Ising model on the close-packed bilayer, with J₁, J₁′, J₃, J₃′ and J₄

The infinite close-packed bilayer consists of the integer points (x, y, z) with z = 0 or 1 and x − y ≡ z mod 3, with metric R² = x² + xy + y² + 2z². Each site has a spin σ = ±1, and H = Σ J σᵢσⱼ, counting each pair once, with couplings labelled by symmetry class.

class | R² | example | pairs per site
1 | 3 | (0,0,0) to (1,1,0), Δz = 0 | 3
1′ | 3 | (0,0,0) to (1,0,1), Δz = ±1 | 3/2
3 | 9 | (0,0,0) to (3,0,0), Δz = 0 | 3
3′ | 9 | (0,0,0) to (2,1,1), Δz = ±1 | 3
4 | 12 | (0,0,0) to (2,2,0) | 3

Bound the ground-state energy per site, E₀, for (J₁, J₁′, J₃, J₃′, J₄) = (−12, −3, 8, 10, 11), (20, 2, 21, −12, 22), (−6, 1, 4, 1, 4), (5, 4, 2, −2, 1) and (12, 11, 6, 13, 13).

With spatial averages C = ⟨σᵢσⱼ⟩, the energy per site is E = 3J₁C₁ + (3/2)J₁′C₁′ + 3J₃C₃ + 3J₃′C₃′ + 3J₄C₄. An inequality that holds in every state of a small cluster can be averaged over all the cluster's symmetry images. That makes it a linear constraint on these moments in any configuration, periodic or not. Below, a, b, c, … are the values on a cluster's sites, in order, and brackets give the classes of their pairs. Each step adds a constraint that the last optimum violates, and minimizes E again. The steps were picked from a wider search, with the final certificate known.

For (−12, −3, 8, 10, 11), E = −36C₁ − (9/2)C₁′ + 24C₃ + 30C₃′ + 33C₄. Term by term, E ≥ −255/2 at the moments (C₁, C₁′, C₃, C₃′, C₄) = (1, 1, −1, −1, −1).
On the triangle a (0,0,0), b (3,0,0), c (1,1,0) [ac, bc in class 1; ab in 3], ⟨(a+b−c)²⟩ = 3 − 4C₁ + 2C₃ ≥ 1, as the sum is odd, so L₁ = 1 − 2C₁ + C₃ ≥ 0. It was −2 at the last optimum; now linear programming gives E ≥ −183/2 at (0, 1, −1, −1, −1).
On the triangle a (−2,1,0), b (0,3,0), c (1,0,1) [ac, bc in 3′; ab in 4], (a+b+c)² ≥ 1 gives L₂ = 1 + 2C₃′ + C₄ ≥ 0. It was −2; now E ≥ −123/2 at (0, 1, −1, 0, −1).
On (0,0,0), (2,2,0), (−2,4,0) [all pairs in class 4], (a+b+c)² ≥ 1 gives L₃ = 1 + 3C₄ ≥ 0. It was −2; now E ≥ −99/2 at (0, 1, −1, −1/3, −1/3).
On (0,0,0), (3,0,0), (0,3,0) [all pairs in class 3], (a+b+c)² ≥ 1 gives L₄ = 1 + 3C₃ ≥ 0. It was −2; now E ≥ −91/2 at (1/3, 1, −1/3, −1/3, −1/3).
On (0,0,0), (1,1,0), (0,−1,1) [ab in 1; ac in 1′; bc in 3′], (b+c−a)² ≥ 1 gives L₅ = 1 − C₁ − C₁′ + C₃′ ≥ 0. It was −2/3; now E ≥ −85/2 at (1/3, 1/3, −1/3, −1/3, −1/3).
The certificate is E + 85/2 = (63/4)L₁ + (51/4)L₂ + (27/4)L₃ + (11/4)L₄ + (9/2)L₅, in which no term is negative. From above, a search of periodic cells suggests σ = −1 only where x − y + 2z ≡ 0, 1 mod 4 (8-site cell). Per cell 8 of 24, 4 of 12, 16 of 24, 16 of 24 and 16 of 24 pairs are antiparallel, which matches the optimum, so E₀ = −85/2.
Relative to the ordering energy (a uniformly random configuration’s energy minus this one’s), 85/2, the gap went 200%, 115%, 45%, 16%, 7.1%, 0, and dropping one constraint reopens it to 49% (L₁), 40% (L₂), 32% (L₃), 13% (L₄) or 7.1% (L₅). For general couplings the multipliers are (3J₁′ − 6J₁)/4 on L₁, (3J₁′ + 6J₃′)/4 on L₂, (4J₄ − J₁′ − 2J₃′)/4 on L₃, (2J₁ − J₁′ + 4J₃)/4 on L₄ and −3J₁′/2 on L₅. Varying J₃′ alone, the proof holds for 3/2 ≤ J₃′ ≤ 47/2. Below 3/2 the structure is beaten by σ = −1 only where x − y − z ≡ 0, 1 mod 4 (8-site cell), with moments (1/3, 2/3, −1/3, 0, −1/3).

For (20, 2, 21, −12, 22), E = 60C₁ + 3C₁′ + 63C₃ − 36C₃′ + 66C₄. With L₁ to L₅, E ≥ −142 at (−1, −1, −1/3, 1, −1/3).
On (0,0,0), (1,1,0), (−1,2,0) [all pairs in class 1], (a+b+c)² ≥ 1 gives L₆ = 1 + 3C₁ ≥ 0. It was −2; now E ≥ −102 at (−1/3, −1, −1/3, 1, −1/3).
On the sites of L₂, (a+b−c)² ≥ 1 gives L₇ = 1 − 2C₃′ + C₄ ≥ 0. It was −4/3; now E ≥ −78 at (−1/3, −1, −1/3, 1/3, −1/3).
On (0,0,0), (1,1,0), (1,0,1) [ab in 1; ac, bc in 1′], (a+b+c)² ≥ 1 gives L₈ = 1 + C₁ + 2C₁′ ≥ 0. It was −4/3; now E ≥ −76 at (−1/3, −1/3, −1/3, 1/3, −1/3).
On a (2,−1,0), b (0,0,0), c (3,0,0), d (2,2,0), e (0,3,0) [ab, ac, cd, de in 1; ad, bc, be, ce in 3; ae, bd in 4], ⟨(a+b+c+d+e)²⟩ = 5 + 8C₁ + 8C₃ + 4C₄ ≥ 1, so L₉ = 1 + 2C₁ + 2C₃ + C₄ ≥ 0. It was −2/3; now E ≥ −113/2 at (0, −1/2, −1/3, 1/3, −1/3).
The certificate is E + 113/2 = (25/4)L₃ + (3/2)L₄ + 18L₇ + (3/2)L₈ + (117/4)L₉. Take σ = −1 only where 4x + 3y − z ≡ 0, 1, 2, 3 mod 8 (16-site cell). Per cell 24 of 48, 18 of 24, 32 of 48, 16 of 48 and 32 of 48 pairs are antiparallel, which matches the optimum, so E₀ = −113/2.
Relative to the ordering energy, 113/2, the gap went 151%, 81%, 38%, 35%, 0, and dropping one constraint reopens it to 22% (L₃), 1.8% (L₄), 42% (L₇), 2.7% (L₈) or 35% (L₉). As C₁′ = −1/2 + (1/12)L₃ + (1/6)L₄ + (1/2)L₈ − (1/4)L₉, any configuration within ε of E₀ has −1/2 − (1/117)ε ≤ C₁′ ≤ −1/2 + (1/3)ε.

For (−6, 1, 4, 1, 4), E = −18C₁ + (3/2)C₁′ + 12C₃ + 3C₃′ + 12C₄. With L₁ to L₉, E ≥ −16 at (1/3, −2/3, −1/3, −1/3, −1/3).
On (0,0,0), (2,2,0), (1,0,1) [ac in 1′; bc in 3′; ab in 4], (a+b+c)² ≥ 1 gives L₁₀ = 1 + C₁′ + C₃′ + C₄ ≥ 0. It was −1/3; now E ≥ −31/2 at (1/3, −1/3, −1/3, −1/3, −1/3).
On a (2,−1,0), b (−2,1,0), c (0,3,0), d (1,0,1), e (0,2,1) [de in 1; ad, ce in 1′; ae, bd, be, cd in 3′; ab, ac, bc in 4], ⟨(a+b+c+d+e)²⟩ = 5 + 2C₁ + 4C₁′ + 8C₃′ + 6C₄ ≥ 1, so L₁₁ = 2 + C₁ + 2C₁′ + 4C₃′ + 3C₄ ≥ 0. It was −2/3; now E ≥ −15 at (1/3, −2/3, −1/3, 0, −1/3).
The certificate is E + 15 = (75/8)L₁ + (13/4)L₃ + (7/8)L₄ + (3/4)L₁₁. Take σ = −1 only where x − y + z ≡ 0, 1 mod 4 (8-site cell). Per cell 8 of 24, 10 of 12, 16 of 24, 12 of 24 and 16 of 24 pairs are antiparallel, which matches the optimum, so E₀ = −15.
Relative to the ordering energy, 15, the gap went 6.7%, 3.3%, 0, and dropping one constraint reopens it to 83% (L₁), 43% (L₃), 3.9% (L₄) or 3.3% (L₁₁). For general couplings the multipliers are (3J₁′ − 12J₁)/8 on L₁, (4J₄ − 3J₃′)/4 on L₃, (4J₁ − J₁′ + 8J₃)/8 on L₄, (3J₁′ − 3J₃′)/4 on L₈ and 3J₃′/4 on L₁₁. Varying J₃′ alone, the proof holds for 0 ≤ J₃′ ≤ 1.

For (5, 4, 2, −2, 1), E = 15C₁ + 6C₁′ + 6C₃ − 6C₃′ + 3C₄. With L₁ to L₁₁, E ≥ −12 at (−1/3, −1/3, −1/3, 1, 1).
On (0,0,0), (−1,2,0), (2,1,1) [ab in 1; ac, bc in 3′], (a+b−c)² ≥ 1 gives L₁₂ = 1 + C₁ − 2C₃′ ≥ 0. It was −4/3; now E ≥ −10 at (−1/3, −1/3, −1/3, 1/3, 1/3).
On the centred hexagon a (2,−1,0), b (0,0,0), c (3,0,0), d (1,1,0), e (−1,2,0), f (2,2,0), g (0,3,0) [ab, ac, ad, bd, be, cd, cf, de, df, dg, eg, fg in 1; ae, af, bc, bg, cg, ef in 3; ag, bf, ce in 4], ⟨(a+b+c+d+e+f+g)²⟩ = 7 + 24C₁ + 12C₃ + 6C₄ ≥ 1, so L₁₃ = 1 + 4C₁ + 2C₃ + C₄ ≥ 0. It was −2/3; now E ≥ −44/5 at (−1/15, −7/15, −1/3, 7/15, −1/15).
On a (2,−1,0), b (0,0,0), c (3,0,0), d (1,0,1), e (0,2,1) [ab, ac, de in 1; ad, bd in 1′; be, cd in a further class 2, with R² = 6; bc in 3; ae, ce in 3′], ⟨(a+b+c+d−e)²⟩ = 5 + 2C₁ + 4C₁′ + 2C₃ − 4C₃′ ≥ 1, so L₁₄ = 2 + C₁ + 2C₁′ + C₃ − 2C₃′ ≥ 0. It was −4/15; now E ≥ −60/7 at (−1/7, −3/7, −1/7, 3/7, −1/7).
The certificate is E + 60/7 = (3/7)L₇ + (15/7)L₈ + (12/7)L₁₂ + (18/7)L₁₃ + (6/7)L₁₄. Take σ = −1 only where 4x − y ≡ 0, 1, 7, 9, 12, 15, 19 mod 21 (14-site cell). Per cell 24 of 42, 15 of 21, 24 of 42, 12 of 42 and 24 of 42 pairs are antiparallel, which matches the optimum, so E₀ = −60/7.
Relative to the ordering energy, 60/7, the gap went 40%, 17%, 2.7%, 0, and dropping one constraint reopens it to 1.1% (L₇), 17% (L₈), 8.9% (L₁₂), 17% (L₁₃) or 2.7% (L₁₄). The simpler choice of σ = −1 only where y + 2z ≡ 0, 1 mod 4 (8-site cell) has moments (−1/3, −1/3, 1/3, 1/3, −1/3), so the certificate's nonzero term is L₁₄ = 2/3, and it lies (6/7)·(2/3) = 4/7 above the lower bound.

For (12, 11, 6, 13, 13), E = 36C₁ + (33/2)C₁′ + 18C₃ + 39C₃′ + 39C₄. With L₁ to L₁₄, E ≥ −117/4 at (0, 1/6, −1/3, −1/3, −1/3).
The certificate is E + 117/4 = 3L₂ + (23/16)L₃ + (11/8)L₄ + (33/4)L₁₁ + (111/16)L₁₃. Take σ = −1 only where 4x + 3y + z ≡ 0, 1, 2, 3 mod 8 (16-site cell). Per cell 24 of 48, 10 of 24, 32 of 48, 32 of 48 and 32 of 48 pairs are antiparallel, which matches the optimum, so E₀ = −117/4.
Relative to the ordering energy, 117/4, dropping one constraint reopens the gap to 3.4% (L₂), 5.1% (L₃), 28% (L₁₁) or 11% (L₁₃). Dropping just L₄ costs nothing. As C₁′ = 1/6 − L₂ − (1/8)L₃ + (1/12)L₄ + (1/2)L₁₁ − (1/8)L₁₃, any configuration within ε of E₀ has 1/6 − (1/3)ε ≤ C₁′ ≤ 1/6 + (2/33)ε.

The searches whose results were kept took 1 s.